Spectral gap of a quantum graph with nine vertices and 13 wires

The wires are AB, AD, BC, BG, CF, DG, DH, EG, FG, FI of length 1; AC, AE, BE of length 3. The Hamiltonian is −d²/dx², with ψ continuous and outgoing slopes that add up to zero at each vertex, so λ₁ = 0. Bound the gap λ₂. How far does it rise when two vertices are merged?

Bounds are rounded outwards (lower ones down, upper ones up). Percentages and ratios come from the printed bounds.

Cutting DH or FI disconnects the graph, so rearrangement compares it only with an interval of the same length 19 (Nicaise): λ₂ ≥ π²/361 ≥ 0.0273.

From above, take ψ linear on each wire, with A = −2, B = 0, C = 5, D = −3, E = −5, F = 7, G = 0, H = −4, I = 10.

wire | ℓ | ∫ψ′² | ∫ψ | ∫ψ²
AB | 1 | 4 | −1 | 4/3
AC | 3 | 49/3 | 9/2 | 19
AD | 1 | 1 | −5/2 | 19/3
AE | 3 | 3 | −21/2 | 39
BC | 1 | 25 | 5/2 | 25/3
BE | 3 | 25/3 | −15/2 | 25
BG | 1 | 0 | 0 | 0
CF | 1 | 4 | 6 | 109/3
DG | 1 | 9 | −3/2 | 3
DH | 1 | 1 | −7/2 | 37/3
EG | 1 | 25 | −5/2 | 25/3
FG | 1 | 49 | 7/2 | 49/3
FI | 1 | 9 | 17/2 | 73
all | 19 | 464/3 | −4 | 745/3

With its mean removed, λ₂ ≤ (464/3)/(745/3 − (−4)²/19) = 8816/14107 ≤ 0.6250.

On all such functions, ∫ψ′² − 0.6∫ψ² has the diagonal (1.067, 2.133, 1.333, 2.4, 0.2667, 2.4, 3.2, 0.8, 0.8) and the off-diagonals −1.1 for ℓ = 1 and −0.6333 for ℓ = 3. Of its pivots 1.07, 0.999, −2.12, 3.28, 1.09, 1.69, 3.73, 0.275, 0.052, one is negative, so these functions' gap exceeds 0.6. The rest of a general ψ vanishes at the vertices, adds its energy without a cross term, and costs at least π²/9. By Cauchy–Schwarz, 1/λ₂ ≤ 1/0.6 + 9/π², so λ₂ ≥ 0.3878. Dividing the wires into equal elements, the same two arguments give:

length | nodes | lower | upper | width/upper | time
1 | 15 | 0.497 | 0.524 | 5.2% | 1 ms
1/2 | 34 | 0.5012 | 0.5077 | 1.3% | 2 ms
1/4 | 72 | 0.5021 | 0.5038 | 0.34% | 4 ms
1/8 | 148 | 0.50233 | 0.50274 | 0.082% | 10 ms

On a wire of length ℓ, a solution of energy k² is fixed by its end values, which allows an exact count. The number of levels below k² is Σ⌊kℓ/π⌋ plus the number of negative Gaussian pivots of the vertex matrix with diagonal Σ cot kℓ and off-diagonals −1/sin kℓ.

Here every kℓ is below π, so only the pivots count.

k | pivots, A to I | count
0.7088 | 1.09, 0.714, −13.8, 4.06, 1.12, 2.02, 4.42, 0.408, 6.5×10⁻⁵ | 1
0.70881 | 1.09, 0.714, −13.8, 4.06, 1.12, 2.02, 4.42, 0.408, −6.5×10⁻⁵ | 2

The count alone gives 0.502397 ≤ λ₂ ≤ 0.502412, and its lower bound is 18 times the first one.

Merging is one constraint, so the new gap lies between λ₂ and λ₃. The same count gives λ₃ ≤ 0.6437, and is repeated for eight of the 36 pairs, starting where the trial ψ differs most.

merged | trial ψ at its vertices | new λ₂ ≥ | new λ₂ ≤ | change of midpoint
E with I | −5, 10 | 0.61560 | 0.61561 | +23%
F with H | 7, −4 | 0.51687 | 0.51688 | +2.9%
A with F | −2, 7 | 0.52882 | 0.52883 | +5.3%
F with G | 7, 0 | 0.57251 | 0.57252 | +14%
E with G | −5, 0 | 0.60669 | 0.60670 | +21%
D with G | −3, 0 | 0.50241 | 0.50242 | unresolved
C with F | 5, 7 | 0.50253 | 0.50254 | +0.03%
B with G | 0, 0 | 0.50297 | 0.50298 | +0.11%

Among these, the largest rise is 23%, for E with I.